A particle on two squares that share a corner with four leads

A particle hops with amplitude −1 along the bonds 1–2, 1–3, 2–4, 3–4, 4–5, 4–6, 5–7, 6–7, and along semi-infinite chains: two at site 1, one at site 2 and one at site 3. The graph's sites have energies ε, and the chains' sites 0. Is the bottom of the spectrum, E₀, a bound state below the band edge −2?
  (a) ε = (−1, 1, −1, 0, 0, 0, −1)
  (b) ε = (0, 1, 0, 2, 0, 0, 1)
  (c) ε = (0, 0, 0, 0, −1, 0, 0)
  (d) ε = (0, 1, 1, 0, 0, 0, 0)

Bounds are rounded outwards (lower ones down, upper ones up). Percentages come from the rounded numbers as printed.

(a) No hopping is positive, so for any positive ψ, H minus the ratios Hψ/ψ is a sum of squares. The least ratio is therefore a lower bound, even if ψ is not normalizable. Let ψ change by a factor x with each step out along a chain, where the ratio is then −x − 1/x. With x = 4/11 and ψ = (27, 12, 25, 17, 8, 8, 8), Hψ on the graph is
  −27 − 12 − 25 − 216/11 = −920/11, 12 − 27 − 17 − 48/11 = −400/11, −25 − 27 − 17 − 100/11 = −859/11, −12 − 25 − 8 − 8 = −53, −17 − 8 = −25, −17 − 8 = −25, −8 − 8 − 8 = −24
The least ratio is −25/8 there and −137/44 outside, so E₀ ≥ −25/8 = −3.125.

For an upper bound, take x = 1/3 and ψ = (9, 4, 8, 6, 3, 3, 3). A chain at site i has the amplitudes ψᵢx, ψᵢx², …, which add ψᵢ²x²/(1 − x²) to the squared norm and −2ψᵢ²x/(1 − x²) to the energy. Over the chains Σψᵢ² = 242, so ⟨H⟩ = [−2(36 + 72 + 24 + 48 + 18 + 18 + 9 + 9) − 81 + 16 − 64 − 9 − 242·(3/4)]/[224 + 242·(1/8)] = −350/113 ≤ −3.0973. As that is below −2, the particle binds.

Hence −3.125 ≤ E₀ ≤ −3.0973, a gap of 2.5% of the trial state's binding energy (3.0973 − 2 = 1.0973). Numerically (uncertified) E₀ ≈ −3.1044, so the lower bound has 74% of the slack.

(b) With x = 6/11 and ψ = (24, 12, 19, 10, 6, 6, 4), Hψ is
  −12 − 19 − 288/11 = −629/11, 12 − 24 − 10 − 72/11 = −314/11, −24 − 10 − 114/11 = −488/11, 20 − 12 − 19 − 6 − 6 = −23, −10 − 4 = −14, −10 − 4 = −14, 4 − 6 − 6 = −8
The least ratio is −629/264 there and −157/66 outside, so E₀ ≥ −629/264 ≥ −2.3826.

For an upper bound, take x = 5/9 and ψ = (8, 4, 6, 3, 2, 2, 1). Over the chains Σψᵢ² = 180, so ⟨H⟩ = [−2(32 + 48 + 12 + 18 + 6 + 6 + 2 + 2) + 16 + 18 + 1 − 180·(45/28)]/[134 + 180·(25/56)] = −7088/3001 ≤ −2.3618. As that is below −2, the particle binds.

Hence −2.3826 ≤ E₀ ≤ −2.3618, a gap of 5.7% of the trial state's binding energy (2.3618 − 2 = 0.3618). Numerically E₀ ≈ −2.3643, so the lower bound has 88% of the slack.

(c) With x = 5/12 and ψ = (13, 13, 13, 18, 15, 10, 9), Hψ is
  −13 − 13 − 65/6 = −221/6, −13 − 18 − 65/12 = −437/12, −13 − 18 − 65/12 = −437/12, −13 − 13 − 15 − 10 = −51, −15 − 18 − 9 = −42, −18 − 9 = −27, −15 − 10 = −25
The least ratio is −17/6 there and −169/60 outside, so E₀ ≥ −17/6 ≥ −2.8334.

For an upper bound, take x = 2/5 and ψ = (6, 6, 6, 8, 7, 4, 4). Over the chains Σψᵢ² = 144, so ⟨H⟩ = [−2(36 + 36 + 48 + 48 + 56 + 32 + 28 + 16) − 49 − 144·(20/21)]/[253 + 144·(4/21)] = −5503/1963 ≤ −2.8033. As that is below −2, the particle binds.

Hence −2.8334 ≤ E₀ ≤ −2.8033, a gap of 3.7% of the trial state's binding energy (2.8033 − 2 = 0.8033). Numerically E₀ ≈ −2.8060, so the lower bound has 91% of the slack.

(d) With x = 1/2 and ψ = (7, 5, 5, 8, 5, 5, 4), Hψ is
  −5 − 5 − 7 = −17, 5 − 7 − 8 − 5/2 = −25/2, 5 − 7 − 8 − 5/2 = −25/2, −5 − 5 − 5 − 5 = −20, −8 − 4 = −12, −8 − 4 = −12, −5 − 5 = −10
The least ratio is −5/2 there and −5/2 outside, so E₀ ≥ −5/2 = −2.5.

For an upper bound, take x = 1/2 and ψ = (7, 5, 5, 8, 5, 5, 4). Over the chains Σψᵢ² = 148, so ⟨H⟩ = [−2(35 + 35 + 40 + 40 + 40 + 40 + 20 + 20) + 25 + 25 − 148·(4/3)]/[229 + 148·(1/3)] = −2062/835 ≤ −2.4694. As that is below −2, the particle binds.

Hence −2.5 ≤ E₀ ≤ −2.4694, a gap of 6.5% of the trial state's binding energy (2.4694 − 2 = 0.4694). Numerically E₀ ≈ −2.4701, so the lower bound has 98% of the slack.